Energy bounds for the spin-½ transverse-field Ising chain with period-doubling bonds

An infinite chain has spins Sₙ of length ½ (ħ = 1). A bond of type A adds −0.5 SˣₙSˣₙ₊₁ to H, and one of type B adds −SˣₙSˣₙ₊₁. Each site adds −0.75 Sᶻₙ. The letters are those of the infinite word that A → AB, B → AA generates. Bound the ground-state energy per site, e.

Bounds are rounded outwards (lower ones down, upper ones up). Gaps come from the printed bounds.

The word begins ABAAABABABAAABAAABAAABAB. The letter counts transform by [[1, 2], [1, 0]], with leading eigenvalue 2, so A and B have frequencies 2/3 and 1/3. Counting longer words in the substituted ones gives theirs likewise. Share each term equally among the windows of three spins that hold it. H is the sum of the windows' operators, so e is at least the mean of their lowest levels.

bonds | frequency | operator | lowest level
AA | 1/3 | −0.25 Sˣ₁Sˣ₂ − 0.25 Sˣ₂Sˣ₃ − 0.25 Sᶻ₁ − 0.25 Sᶻ₂ − 0.25 Sᶻ₃ | −0.3906
AB | 1/3 | −0.25 Sˣ₁Sˣ₂ − 0.5 Sˣ₂Sˣ₃ − 0.25 Sᶻ₁ − 0.25 Sᶻ₂ − 0.25 Sᶻ₃ | −0.4130
BA | 1/3 | −0.5 Sˣ₁Sˣ₂ − 0.25 Sˣ₂Sˣ₃ − 0.25 Sᶻ₁ − 0.25 Sᶻ₂ − 0.25 Sᶻ₃ | −0.4130

So e ≥ −0.4056.

On four spins equal shares give −0.4025. Shares may depend on the word, if they still add up along the chain. These optimized and rounded ones do better:

bonds | frequency | operator | lowest level
AAA | 1/6 | −0.12 Sˣ₁Sˣ₂ − 0.26 Sˣ₂Sˣ₃ − 0.12 Sˣ₃Sˣ₄ − 0.38 Sᶻ₂ − 0.36 Sᶻ₃ − 0.01 Sᶻ₄ | −0.3859
AAB | 1/6 | −0.12 Sˣ₁Sˣ₂ − 0.24 Sˣ₂Sˣ₃ − 0.24 Sˣ₃Sˣ₄ − 0.36 Sᶻ₂ − 0.32 Sᶻ₃ − 0.03 Sᶻ₄ | −0.3736
ABA | 1/3 | −0.14 Sˣ₁Sˣ₂ − 0.52 Sˣ₂Sˣ₃ − 0.14 Sˣ₃Sˣ₄ − 0.02 Sᶻ₁ − 0.38 Sᶻ₂ − 0.4 Sᶻ₃ − 0.01 Sᶻ₄ | −0.4334
BAA | 1/6 | −0.24 Sˣ₁Sˣ₂ − 0.24 Sˣ₂Sˣ₃ − 0.12 Sˣ₃Sˣ₄ − 0.04 Sᶻ₁ − 0.32 Sᶻ₂ − 0.36 Sᶻ₃ − 0.01 Sᶻ₄ | −0.3830
BAB | 1/6 | −0.24 Sˣ₁Sˣ₂ − 0.22 Sˣ₂Sˣ₃ − 0.24 Sˣ₃Sˣ₄ − 0.04 Sᶻ₁ − 0.3 Sᶻ₂ − 0.32 Sᶻ₃ − 0.03 Sᶻ₄ | −0.3714

So e ≥ −0.3968.

From above, cut the chain into blocks in symmetrized ground states, so that cut bonds average to zero. For example, open blocks have ground energies −0.760 for A, −0.791 for B, −1.531 for AAA, −1.562 for AAB, −1.562 for ABA and −1.593 for BAB. Optimized cuts give e ≤ −0.3902 for blocks of up to 2 spins, −0.3930 for 4, −0.3939 for 6, −0.3945 for 8, −0.3947 for 10, −0.3949 for 12 and −0.39504 for 14. With up to six, the main blocks are BAAAB (33% of the spins), BABAB (17%) and AABAA (17%). After 10 substitutions A and B become blocks of 1024 and 1024 spins that tile the chain with the frequencies of A and B. On them, matrix-product states of bond dimension 16 have energies of at most −405.33 and −405.33, so the mean energy over the mean length gives e ≤ −0.395830.

In the optimized lower bounds below, each window may pass to the next any operator on their common spins, which can beat the shares printed above. A gap is the distance to −0.395830, as a fraction of |e| ≈ 0.395830.

spins | words | equal shares | gap | optimized | gap | time
3 | 3 | −0.4056 | 2.5% | −0.3992 | 0.85% | 0.1 s
4 | 5 | −0.4025 | 1.7% | −0.39673 | 0.23% | 0.2 s
5 | 6 | −0.4009 | 1.3% | −0.39607 | 0.061% | 0.3 s
6 | 8 | −0.3999 | 1.0% | −0.395929 | 0.025% | 2 s

Hence −0.395929 ≤ e ≤ −0.395830. The lower bound comes from the optimized windows of six spins in this table, by a separate certificate that is not printed.